A sum of squares for the transverse-field Ising model on an infinite stub chain

Each site has a spin ½ with Pauli matrices X, Y, Z, and a string is a product of these. H is the sum of h over all shifts of the site numbers by multiples of 3. Enclose the ground-state energy per cell, e₀, for
  (a) h = −3Z₁Z₂ − 3Z₁Z₃ + Z₃Z₄ − X₁ − X₂ − X₃
  (b) h = 2Z₁Z₂ + Z₁Z₃ + 2Z₃Z₄ − X₁ − 3X₂ − 2X₃

Bounds are rounded outwards (lower ones down, upper ones up). Unless stated otherwise, percentages come from the rounded numbers as printed.

(a) Giving each term its own lowest eigenvalue, e₀ ≥ −10. The aim is to write the energy as a constant plus squares A†A, whose means cannot be negative. H is unchanged by shifts. Average the ground state over them, and write ≃ between operators that then have equal means. In A†A, two strings with real coefficients leave a cross term only if they commute, and a relative factor i reverses that. Take
  A₁ = 6 − 6Z₁Z₂ − X₁ − 2X₂ − 2iZ₁Y₃ − 2iY₃Z₄
    A₁†A₁ = 85 − 72Z₁Z₂ − 12X₁ − 24X₂ + 4X₁X₂ + 4Y₁Y₃ + 8Z₁Z₄
  A₂ = 2X₁ − X₂ + 2iY₁Z₃
    A₂†A₂ = 9 − 4X₁X₂ − 8Z₁Z₃
  A₃ = 8Z₁ − 12Z₃ − 3Z₄ − 2iY₁ + 3iY₃
    A₃†A₃ = 230 − 192Z₁Z₃ − 48Z₁Z₄ − 32X₁ + 72Z₃Z₄ − 72X₃ − 12Y₁Y₃
Let W = 3A₁†A₁ + 3A₂†A₂ + A₃†A₃, and compare it with the energy term by term:
operator | coefficient in W | in 72h
Z₁Z₂ | 3·(−72) = −216 | −216
Z₁Z₃ | 3·(−8) − 192 = −216 | −216
Z₃Z₄ | 72 | 72
X₁ | 3·(−12) − 32 = −68 | −72
X₂ | 3·(−24) = −72 | −72
X₃ | −72 | −72
X₁X₂ | 3·4 + 3·(−4) = 0 | 0
Y₁Y₃ | 3·4 − 12 = 0 | 0
Z₁Z₄ | 3·8 − 48 = −24 | 0
1 | 3·85 + 3·9 + 230 = 512 | 0
So 72h ≃ W − 512 − 4X₁ + 24Z₁Z₄. As ⟨W⟩ ≥ 0 and no string's mean exceeds 1 in size, e₀ ≥ (−512 − 4 − 24)/72 = −15/2 = −7.5.

For an upper bound, start from the uniform mixture with Z₁Z₂ = Z₁Z₃ = 1, Z₃Z₄ = −1, repeated every three sites. With c = cos θ and s = sin θ, U = exp(iθG/2) has U†PU = cP + i·sPG if P anticommutes with G. Apply U, with all its repeats, in turn for
  G = Z₁Y₂, c₁ = 24/25, s₁ = −7/25
  G = Z₁Y₃, c₂ = 24/25, s₂ = −7/25
Only products of the fixed strings have nonzero means in the starting state, so ⟨Z₁Z₂⟩ = c₁ = 24/25, ⟨Z₁Z₃⟩ = c₂ = 24/25, ⟨Z₃Z₄⟩ = −c₂ = −24/25, ⟨X₁⟩ = 0, ⟨X₂⟩ = −s₁ = 7/25, ⟨X₃⟩ = −s₂ = 7/25. This gives ⟨h⟩ = −3·(24/25) − 3·(24/25) − 24/25 − 7/25 − 7/25 = −7.28.

Hence −7.5 ≤ e₀ ≤ −7.28, a gap of 3.0% of the trial energy's depth below the spectrum's mean (at 0). A ring of 12 sites gives −7.364 (uncertified). Of the unrounded lower bound's slack in that ring, in shares rounded to add up, the squares in turn hold 13%, 30%, 16%, and the leftover terms 41%.

(b) Term by term, e₀ ≥ −11. Average as before. Take
  A₁ = 3Z₁Z₃ + X₄ − 2iZ₁Y₃ + 2Z₁Z₄
    A₁†A₁ = 18 + 6Z₁Z₃X₄ − 12X₃ + 12Z₃Z₄
  A₂ = 4 + 3Z₁Z₃ − 3X₄ − 2iZ₁Y₃ + 2iZ₃Y₄
    A₂†A₂ = 42 + 24Z₁Z₃ − 24X₄ − 18Z₁Z₃X₄ − 12X₃ + 12Z₃Z₄ ≃ 42 + 24Z₁Z₃ − 24X₁ − 18Z₁Z₃X₄ − 12X₃ + 12Z₃Z₄
  A₃ = 4 + 2Z₁Z₂ − 3X₂
    A₃² = 29 + 16Z₁Z₂ − 24X₂
Let W = 3A₁†A₁ + A₂†A₂ + 3A₃²:
operator | in W | in 24h
Z₁Z₂ | 3·16 = 48 | 48
Z₁Z₃ | 24 | 24
Z₃Z₄ | 3·12 + 12 = 48 | 48
X₁ | −24 | −24
X₂ | 3·(−24) = −72 | −72
X₃ | 3·(−12) − 12 = −48 | −48
Z₁Z₃X₄ | 3·6 − 18 = 0 | 0
1 | 3·18 + 42 + 3·29 = 183 | 0
So 24h ≃ W − 183. As ⟨W⟩ ≥ 0, e₀ ≥ −61/8 = −7.625.

For an upper bound, take the state (unnormalized, with Z = 1 on ↑), repeated every three sites:
  |↑↑↑⟩ + 2|↑↑↓⟩ + |↑↓↑⟩ + |↑↓↓⟩ + 3|↓↑↑⟩ + 6|↓↑↓⟩ + |↓↓↑⟩ + |↓↓↓⟩ on sites 3, 4 and 5, with ⟨X₃⟩ = 17/27, ⟨Z₃⟩ = ⟨Z₃Z₄⟩ = −20/27, ⟨X₄⟩ = 4/9, ⟨Z₄⟩ = 23/27, ⟨X₅⟩ = 22/27, ⟨Z₄Z₅⟩ = −5/9
A term's mean is the product of its parts' means in the blocks. This gives ⟨h⟩ = 2·(−5/9) + (23/27)·(−20/27) + 2·(−20/27) − 4/9 − 3·(22/27) − 2·(17/27) = −5374/729 ≤ −7.3717.

Hence −7.625 ≤ e₀ ≤ −7.3717, a gap of 3.4% of the trial energy's depth below the spectrum's mean (at 0). A ring of 12 sites gives −7.433. The squares hold 21%, 60%, 19%.